Three-index conditions on a few orbitals: triplet HAlC, (6e, 7o)

The model geometry, chosen for the triplet, is linear, with these bond lengths in Å: Al–C 1.92; Al–H 1.60. H is the Coulomb Hamiltonian of 6 electrons in the 7 natural orbitals of a ³A₂ CASSCF/cc-pVDZ solution, with 7 inner orbitals (5 a₁, 1 b₁, 1 b₂) kept full. This finite model is defined by its integrals in double precision, and its lower bounds say nothing about the continuum.

Orbitals (C2v labels; main atomic weights):
1 (a₁): σ(Al–C); C 2s 69%, Al 3p 18%
2 (a₁): σ(Al–C); C 2p 56%, Al 3s 19%
3 (b₁), 4 (b₂): π(Al–C); C 2p 71%, Al 3p 27%
5 (a₁): σ*(Al–C); C 2p 38%, Al 3s 38%
6 (b₁), 7 (b₂): π*(Al–C); Al 3p 59%, C 2p 28%, non-valence 13%

The determinant Φ with occupations |2211000⟩ and unpaired spins up lies at −280.1663 hartree. E is H's lowest triplet eigenvalue, in millihartree (mEh) from there, and −E will be called the correlation energy. On which orbitals must T1 and T2′ be imposed to mend the DQG lower bound?

Energy bounds are rounded outwards (lower ones down, upper ones up). The gaps and percentages that follow come from the printed numbers.

⟨H⟩ is linear in the one- and two-electron density matrices (the moments), so its minimum under conditions that every state obeys is a lower bound, here certified in interval arithmetic. The minimizing moments are called the optimum. With annihilators a, occupations n = a†a and their total N, ⟨B†B⟩ ≥ 0 for any linear combination B of monomials aa (D), a†a† (Q) or a†a (G). For aaa (T1) or a†aa (T2), the three-electron terms cancel in ⟨B†B + BB†⟩ ≥ 0. T2′ is ⟨B†B + CC†⟩ ≥ 0, where C is of type a†aa and B adds single annihilators to it. With S_z = S = 1, the sum rules are ⟨X(N↑ − 4)⟩ = ⟨X(N↓ − 2)⟩ = ⟨XS₊⟩ = 0 for X = 1 or a†a.

Full CI (148 ³A₂ functions) gives a state Ψ with the leading weights |2211000⟩ 0.928, |2101110⟩ 0.014, |2110101⟩ 0.014, |2011200⟩ 0.011, |2200011⟩ 0.0066, |1121010⟩ 0.0053 and occupations 1.976, 1.921, 0.984, 0.984, 0.059, 0.038, 0.038. Ψ proves E ≤ −70.210 and is numerically exact, so a lower bound's gap to that is its own slack. DQG gives E ≥ −80.23 in 0.2 s, a gap of 10.02 mEh, or 14% of the correlation energy.

Restricted to k orbitals, T1 and T2′ are matrices with one row for each operator, or C(2k,3) + 2k C(2k,2) + 2k rows. The DQG optimum, with (uncertified) occupations 1.958, 1.849, 1.011, 1.011, 0.070, 0.051, 0.051, violates them by over 10⁻⁵ on 4 of the 21 pairs, 22 of the 35 triples and 35 of the 35 quadruples of orbitals. An eigenvalue is the least value of a condition's mean square over B with coefficients of norm 1. Each line below adds the conditions on one of the most violated sets to DQG, or on all sets of a size at once, as separate matrices.
orbitals | rows | lowest eigenvalue | E ≥ | DQG gap closed
{1,2} | 32 | −0.0012 | −80.21 | 0.2%
{3,6} | 32 | −0.00040 | −80.23 | 0%
{1,2,5} | 116 | −0.012 | −79.10 | 11%
{2,3,6} | 116 | −0.0031 | −80.09 | 1.4%
{2,4,7} | 116 | −0.0031 | −80.09 | 1.4%
{1,2,5,6} | 288 | −0.013 | −78.89 | 13%
{1,2,5,7} | 288 | −0.013 | −78.89 | 13%
{1,2,3,5} | 288 | −0.012 | −79.04 | 12%
{1,2,4,5} | 288 | −0.012 | −79.04 | 12%
all pairs | 672 | – | −80.21 | 0.2%
all triples | 4060 | – | −78.86 | 14%

Now grow the best of those quadruples, 1, 2 [σ(Al–C)], 5 [σ*(Al–C)] and 6 [π*(Al–C)], by adding each time the orbital that exposes the lowest eigenvalue. The DQG optimum violates T1 on the set. For B = a₅↑a₂↑a₁↑ (braces are anticommutators), {B†, B} = n₁↑n₂↑n₅↑ + (1−n₁↑)(1−n₂↑)(1−n₅↑) = 1 − n₁↑ − n₂↑ − n₅↑ + n₁↑n₂↑ + n₁↑n₅↑ + n₂↑n₅↑ has the mean 0.0025 in Ψ, but −0.0009 in that optimum.
The DQG optimum violates T2′ on the set. Take B₁ = a†₁↓a₅↑a₂↑ and B₂ = a†₁↓a₂↑a₁↑.
rounded mean of | Ψ | DQG
{B₁†, B₁} = (1−n₁↓)n₂↑n₅↑ + n₁↓(1−n₂↑)(1−n₅↑) = n₁↓ − n₁↓n₂↑ − n₁↓n₅↑ + n₂↑n₅↑ | 0.0089 | 0.0065
{B₂†, B₂} = n₁↑(1−n₁↓)n₂↑ + (1−n₁↑)n₁↓(1−n₂↑) | 0.0028 | −0.0008
{B₁†, B₂} = −[(1−n₁↓)n₂↑ − n₁↓(1−n₂↑)]a†₅↑a₁↑ = (n₁↓ − n₂↑)a†₅↑a₁↑ | −0.0002 | −0.0042
The last column's −0.0008 for B₂ is already impossible, and the cross term makes it worse. For B = B₁ + 2B₂, ⟨B†B + BB†⟩ = 0.0065 − 4×0.0008 − 4×0.0042 = −0.0135, against 0.0193 in Ψ. With 288 rows on {1,2,5,6} (0.3 s), E ≥ −78.89: 13% of the DQG gap is closed.

Adding orbital 3, 4 or 7 would expose an eigenvalue of −0.012, −0.0019 or −0.0051, so 3 [π(Al–C)] is next. The previous optimum violates T1 on the enlarged set. Take B₁ = a₃↑a₂↑a₁↓ and B₂ = a₆↑a₃↓a₃↑.
rounded mean of | Ψ | optimum
{B₁†, B₁} = n₁↓n₂↑n₃↑ + (1−n₁↓)(1−n₂↑)(1−n₃↑) = 1 − n₁↓ − n₂↑ − n₃↑ + n₁↓n₂↑ + n₁↓n₃↑ + n₂↑n₃↑ | 0.9398 | 0.9432
{B₂†, B₂} = n₃↑n₃↓n₆↑ + (1−n₃↑)(1−n₃↓)(1−n₆↑) | 0.0070 | 0.0045
{B₁†, B₂} = [n₃↑ + (1−n₃↑)]a†₁↓a†₂↑a₆↑a₃↓ = a†₁↓a†₂↑a₆↑a₃↓ | −0.0583 | −0.0822
In the last column the cross term's size exceeds the Cauchy–Schwarz limit √(0.9432×0.0045) = 0.0651. For B = B₁ + 9B₂, ⟨B†B + BB†⟩ = 0.9432 + 81×0.0045 − 18×0.0822 = −0.1719, against 0.4574 in Ψ.
The previous optimum violates T2′ on the enlarged set. Take B₁ = a†₃↓a₃↑a₂↑ and B₂ = a†₁↓a₆↑a₃↑.
rounded mean of | Ψ | optimum
{B₁†, B₁} = n₂↑n₃↑(1−n₃↓) + (1−n₂↑)(1−n₃↑)n₃↓ = n₃↓ + n₂↑n₃↑ − n₂↑n₃↓ − n₃↑n₃↓ | 0.9437 | 0.9225
{B₂†, B₂} = (1−n₁↓)n₃↑n₆↑ + n₁↓(1−n₃↑)(1−n₆↑) | 0.0066 | 0.0055
{B₁†, B₂} = [n₃↑ + (1−n₃↑)]a†₁↓a†₂↑a₆↑a₃↓ = a†₁↓a†₂↑a₆↑a₃↓ | −0.0583 | −0.0822
In the last column the cross term's size exceeds the Cauchy–Schwarz limit √(0.9225×0.0055) = 0.0712. For B = B₁ + 9B₂, ⟨B†B + BB†⟩ = 0.9225 + 81×0.0055 − 18×0.0822 = −0.1116, against 0.4289 in Ψ. With 580 rows on {1,2,3,5,6} (0.7 s), E ≥ −76.87: 34% of the DQG gap is closed.

Adding orbital 4 or 7 would expose an eigenvalue of −0.0041 or −0.0061, so 7 [π*(Al–C)] is next. The previous optimum violates T2′ on the enlarged set. Take B₁ = a†₇↓a₃↑a₂↑, B₂ = a†₅↓a₇↑a₆↑ and B₃ = a†₇↓a₆↑a₅↑, with {B₁†, B₂} = 0.
rounded mean of | Ψ | optimum
{B₁†, B₁} = n₂↑n₃↑(1−n₇↓) + (1−n₂↑)(1−n₃↑)n₇↓ = n₇↓ + n₂↑n₃↑ − n₂↑n₇↓ − n₃↑n₇↓ | 0.9440 | 0.9350
{B₂†, B₂} = (1−n₅↓)n₆↑n₇↑ + n₅↓(1−n₆↑)(1−n₇↑) | 0.0203 | 0.0214
{B₃†, B₃} = n₅↑n₆↑(1−n₇↓) + (1−n₅↑)(1−n₆↑)n₇↓ | 0.0110 | 0.0079
{B₁†, B₃} = [(1−n₇↓) + n₇↓]a†₂↑a†₃↑a₆↑a₅↑ = a†₂↑a†₃↑a₆↑a₅↑ | 0.0685 | 0.0713
{B₂†, B₃} = [n₆↑ + (1−n₆↑)]a†₇↑a†₇↓a₅↓a₅↑ = a†₇↑a†₇↓a₅↓a₅↑ | 0.0066 | 0.0084
For B = B₁ + 4B₂ − 11B₃, the last column gives ⟨B†B + BB†⟩ = 0.9350 + 16×0.0214 + 121×0.0079 − 22×0.0713 − 88×0.0084 = −0.0745, against 0.5120 in Ψ. With 1,024 rows on {1,2,3,5,6,7} (1.0 s), E ≥ −75.72: 45% of the DQG gap is closed.

Orbital 4 [π(Al–C)] comes last. The previous optimum violates T1 on the enlarged set. Take B₁ = a₄↑a₂↓a₂↑ and B₂ = a₇↓a₇↑a₄↑.
rounded mean of | Ψ | optimum
{B₁†, B₁} = n₂↑n₂↓n₄↑ + (1−n₂↑)(1−n₂↓)(1−n₄↑) = 1 − n₂↑ − n₂↓ − n₄↑ + n₂↑n₂↓ + n₂↑n₄↑ + n₂↓n₄↑ | 0.9341 | 0.8992
{B₂†, B₂} = n₄↑n₇↑n₇↓ + (1−n₄↑)(1−n₇↑)(1−n₇↓) | 0.0044 | 0.0015
{B₁†, B₂} = [n₄↑ + (1−n₄↑)]a†₂↑a†₂↓a₇↓a₇↑ = a†₂↑a†₂↓a₇↓a₇↑ | −0.0556 | −0.0576
In the last column the cross term's size exceeds the Cauchy–Schwarz limit √(0.8992×0.0015) = 0.0367. For B = B₁ + 11B₂, ⟨B†B + BB†⟩ = 0.8992 + 121×0.0015 − 22×0.0576 = −0.1865, against 0.2433 in Ψ.
The previous optimum violates T2′ on the enlarged set. Take B₁ = a†₄↓a₄↑a₂↑ and B₂ = a†₁↓a₇↑a₄↑.
rounded mean of | Ψ | optimum
{B₁†, B₁} = n₂↑n₄↑(1−n₄↓) + (1−n₂↑)(1−n₄↑)n₄↓ = n₄↓ + n₂↑n₄↑ − n₂↑n₄↓ − n₄↑n₄↓ | 0.9437 | 0.9170
{B₂†, B₂} = (1−n₁↓)n₄↑n₇↑ + n₁↓(1−n₄↑)(1−n₇↑) | 0.0066 | 0.0040
{B₁†, B₂} = [n₄↑ + (1−n₄↑)]a†₁↓a†₂↑a₇↑a₄↓ = a†₁↓a†₂↑a₇↑a₄↓ | 0.0583 | 0.0747
In the last column the cross term's size exceeds the Cauchy–Schwarz limit √(0.9170×0.0040) = 0.0606. For B = B₁ − 9B₂, ⟨B†B + BB†⟩ = 0.9170 + 81×0.0040 − 18×0.0747 = −0.1036, against 0.4289 in Ψ. With 1,652 rows on {1,2,3,4,5,6,7} (2.7 s), E ≥ −70.721: 95% of the DQG gap is closed, and 0.511 mEh (0.73% of the correlation energy) is left.

Leaving one orbital out loses part of the full gain, from DQG to T1 and T2′ on all orbitals:
orbital | occupation in Ψ | E ≥ | share of the full gain lost
1 [σ(Al–C)] | 1.976 | −77.08 | 67%
2 [σ(Al–C)] | 1.921 | −78.70 | 84%
3 [π(Al–C)] | 0.984 | −75.72 | 53%
4 [π(Al–C)] | 0.984 | −75.72 | 53%
5 [σ*(Al–C)] | 0.059 | −76.38 | 60%
6 [π*(Al–C)] | 0.038 | −76.41 | 60%
7 [π*(Al–C)] | 0.038 | −76.41 | 60%